Weighted cluster bounds for the t–J model on the Lieb lattice at n = 1/3

Spin-½ electrons move on an infinite two-dimensional lattice with sites A, B and C in each cell, and the operators c are projected so that no site is doubly occupied. Each cell's bonds, with the far end's cell offset in brackets, are A–B, A–C, B–A(1,0), C–A(0,1). Coordination numbers are 4 for A, and 2 for B and C.

  H = Σ_bonds [−t T_ij + J(S_i·S_j − (1/4) n_i n_j)],

with T_ij = Σ_σ (c†_iσ c_jσ + h.c.), n_i = n_i↑ + n_i↓ and S_i the spin at i. Here t = 1 and J = 0.5. There are n = 1/3 electrons per site, or 1 per cell, and e is the ground-state energy per site. How well do clusters of 2 to 10 sites bound e from below?

Bounds are rounded outwards (lower ones down, upper ones up), and levels are rounded down unless marked “about”. Unless stated otherwise, gaps and percentages come from the printed numbers.

Single bonds. Sharing each site's terms equally among its bonds writes H − μ Σ n_i, with μ = −2.8, as a sum of two-site operators h.
  4 per cell (1 = A, 2 = B): h = −T_12 + 0.5 S_1·S_2 − 0.125 n_1 n_2 + 0.7 n_1 + 1.4 n_2. With N = 0 to 2 electrons the lowest levels are 0, 1.05 − 0.05√449 ≥ −0.0095 and 1.6.
A cell has ⟨Σ n_i⟩ = 1, so e ≥ [4 × (−0.0095) − 2.8]/3 = −0.9460.

Upper bounds come from trial states. Uncorrelated sites, filled at random, have energy −1/54. A Fermi sea with one fixed spin direction on each site (a net spin of 0.17 per site) gives e ≤ −0.6387. Separate strips holding 15/16 of the bonds, in matrix-product states of bond dimension 120, give e ≤ −0.6451. A gap is the distance from a lower bound to −0.6451, relative to the energy −1/54 + 0.6451 ≈ 0.6266 gained over the uncorrelated sites.

Anderson's clusters. Averaging a ground state over the lattice's symmetries keeps its energy and gives equivalent terms equal means. The equivalent sites are B ~ C. So if a cluster operator h has the same total coefficient, for each type of term, as one cell of H − μ Σ n_i, then 3e − μ = ⟨h⟩, which is at least the lowest level λ of h over all sectors of particle number and Sᶻ. Each bound has its own best μ, and a cluster's means refer to a mixture of the lowest states of h with the right density. The table gives the lower bound on e when each total is shared equally, and when the shares are optimized. Sites are named by position, so B10 is site B of cell (1,0).
row | sites | shape | bonds | largest sector | equal weights | optimized | gap | seconds
(a) | A00 B00 C00 | path | 2 | 6 | −0.9429 | −0.9429 | 48% | <0.1
(b) | A00 B00 A10 | path | 2 | 6 | −0.8889 | −0.8889 | 39% | <0.1
(c) | B01 C10 A11 B11 | star | 3 | 12 | −0.8294 | −0.8294 | 29% | <0.1
(d) | A00 B00 C00 A01 | path | 3 | 12 | −0.8539 | −0.8226 | 28% | <0.1
(e) | B01 C10 A11 B11 C11 | star | 4 | 30 | −0.7882 | −0.7882 | 23% | <0.1
(f) | A01 B01 C10 A11 B11 C11 | tree | 5 | 90 | −0.8419 | −0.7882 | 23% | 0.1
(g) | B00 B01 A10 B10 C10 A11 B11 | tree | 6 | 210 | −0.8089 | −0.7805 | 22% | 0.2
(h) | A01 B01 A10 C10 A11 B11 C11 | tree | 6 | 210 | −0.8134 | −0.7533 | 17% | 0.3
(i) | A00 B00 C00 A01 B01 A10 C10 A11 | 8-ring | 8 | 560 | −0.7639 | −0.7639 | 19% | 0.2
(j) | A01 B01 A10 C10 A11 B11 C11 A12 | tree | 7 | 560 | −0.7921 | −0.7350 | 14% | 0.6
(k) | A00 B00 C00 A01 B01 C01 A10 C10 A11 | 8-ring, one dangling site | 9 | 1680 | −0.7665 | −0.7476 | 16% | 1
(l) | A01 B01 A10 C10 A11 B11 C11 A12 A21 | tree | 8 | 1680 | −0.7614 | −0.7238 | 13% | 0.7
(m) | A01 B01 C01 A02 B02 C10 A11 B11 C11 A12 | 8-ring, two dangling sites | 10 | 4200 | −0.7657 | −0.7310 | 14% | 4
With equal weights (f), (g), (h), (j), (k) and (m) each lose to some smaller cluster. Optimized, (h) with 7 sites beats every equal-weight row. At equal size, optimized (j) beats (i) and (l) beats (k) despite having fewer bonds.

Number the sites as listed, from 1. Row (d) has bonds 12 13 34. Its optimized weights, at μ = −1.56, round to
  h = −0.91 T_12 − 1.7 T_13 − 1.39 T_34 + 0.59 S_1·S_2 + 0.71 S_1·S_3 + 0.7 S_3·S_4 − 0.07 n_1 n_2 − 0.22 n_1 n_3 − 0.21 n_3 n_4 + 1.05 n_1 + 0.51 n_4 + 0.62 n_2 + 2.5 n_3.
With 0, 1, 2, … electrons the lowest levels are about 0.00, −0.907, −0.909, 0.08, 3.12. The proved minimum gives e ≥ [−0.9089 − 1.56]/3 ≥ −0.8230. A separate certificate, not shown, has less rounded coefficients, and its own minimum over all particle numbers gives −0.8226.

Row (f) has bonds 12 24 34 45 46. Its optimized weights, at μ = −0.93, round to
  h = −0.41 T_12 − 0.89 T_24 − 2.7(T_34 + T_45 + T_46)/3 + 0.63 S_1·S_2 + 0.27 S_2·S_4 + 1.1(S_3·S_4 + S_4·S_5 + S_4·S_6)/3 − 0.35 n_1 n_2 + 0.07 n_2 n_4 − 0.22(n_3 n_4 + n_4 n_5 + n_4 n_6)/3 + 0.08 n_1 + 0.85 n_4 + 0.82 n_2 + 1.04(n_3 + n_5 + n_6)/3.
The levels are about 0.00, −1.17, −1.435, −1.433, −1.10, −0.54, 1.35. The proved minimum gives e ≥ [−1.4346 − 0.93]/3 = −0.7882.

Row (l) has bonds 12 25 34 45 56 57 69 78. In its certificate, at μ = −1.1, h is the sum over rows of the coefficient times the average of the operators.
operators | equal share | mean at equal shares (uncertified) | optimized coefficient, rounded
T_ij, total −4:
  T_12, T_34, T_69, T_78 | 1/2 | 0.62 | −1.07
  T_25, T_45, T_56, T_57 | 1/2 | 0.48 | −2.93
S_i·S_j, total 2:
  S_1·S_2, S_3·S_4, S_6·S_9, S_7·S_8 | 1/2 | −0.01 | 1.83
  S_2·S_5, S_4·S_5, S_5·S_6, S_5·S_7 | 1/2 | −0.04 | 0.17
n_i n_j, total −0.5:
  n_1 n_2, n_3 n_4, n_6 n_9, n_7 n_8 | 1/2 | 0.02 | −0.08
  n_2 n_5, n_4 n_5, n_5 n_6, n_5 n_7 | 1/2 | 0.10 | −0.42
n_i on A, total 1.1:
  n_1, n_3, n_8, n_9 | 4/5 | 0.39 | 0.4
  n_5 | 1/5 | 0.52 | 0.7
The terms that leave no choice add 2.2(n_2 + n_4 + n_6 + n_7)/4.
The levels are about 0.00, −0.88, −1.071, −1.070, −1.072, −1.044, −0.83, −0.53, −0.24, 1.42. The proved minimum gives e ≥ [−1.0716 − 1.1]/3 ≥ −0.7239. A separate certificate with less rounded coefficients gives −0.7238. Equal weights let ⟨T_12⟩ exceed ⟨T_25⟩ by 0.14, and the optimum brings both to about 0.52.

Reweighting (l) gains 0.0376, or 32% of its gap at equal weights. By the unrounded bounds of separate runs, reweighting only n_i n_j gives 75% of that gain, only T_ij gives 40%, only S_i·S_j gives 35% and only n_i gives 12%. Reweighting all but n_i n_j gives over 99%, all but T_ij gives 82%, all but S_i·S_j gives 95% and all but n_i gives 94%.

The gap 0.0787 of (l) splits among the terms of H by the difference of their uncertified means:
term | coefficient per site | mean in the bound | in the best trial state | part of the gap
T_ij | −4/3 | 0.520 | 0.463 | 0.076
S_i·S_j | 2/3 | −0.029 | −0.023 | 0.004
n_i n_j | −1/6 | 0.068 | 0.072 | −0.001

Result: −0.7238 ≤ e ≤ −0.6451, a gap of 13%. The lower bound comes from the separate certificate for row (l). The best mean-field energy found, −0.6387, is too high by 0.0064 to 0.0851.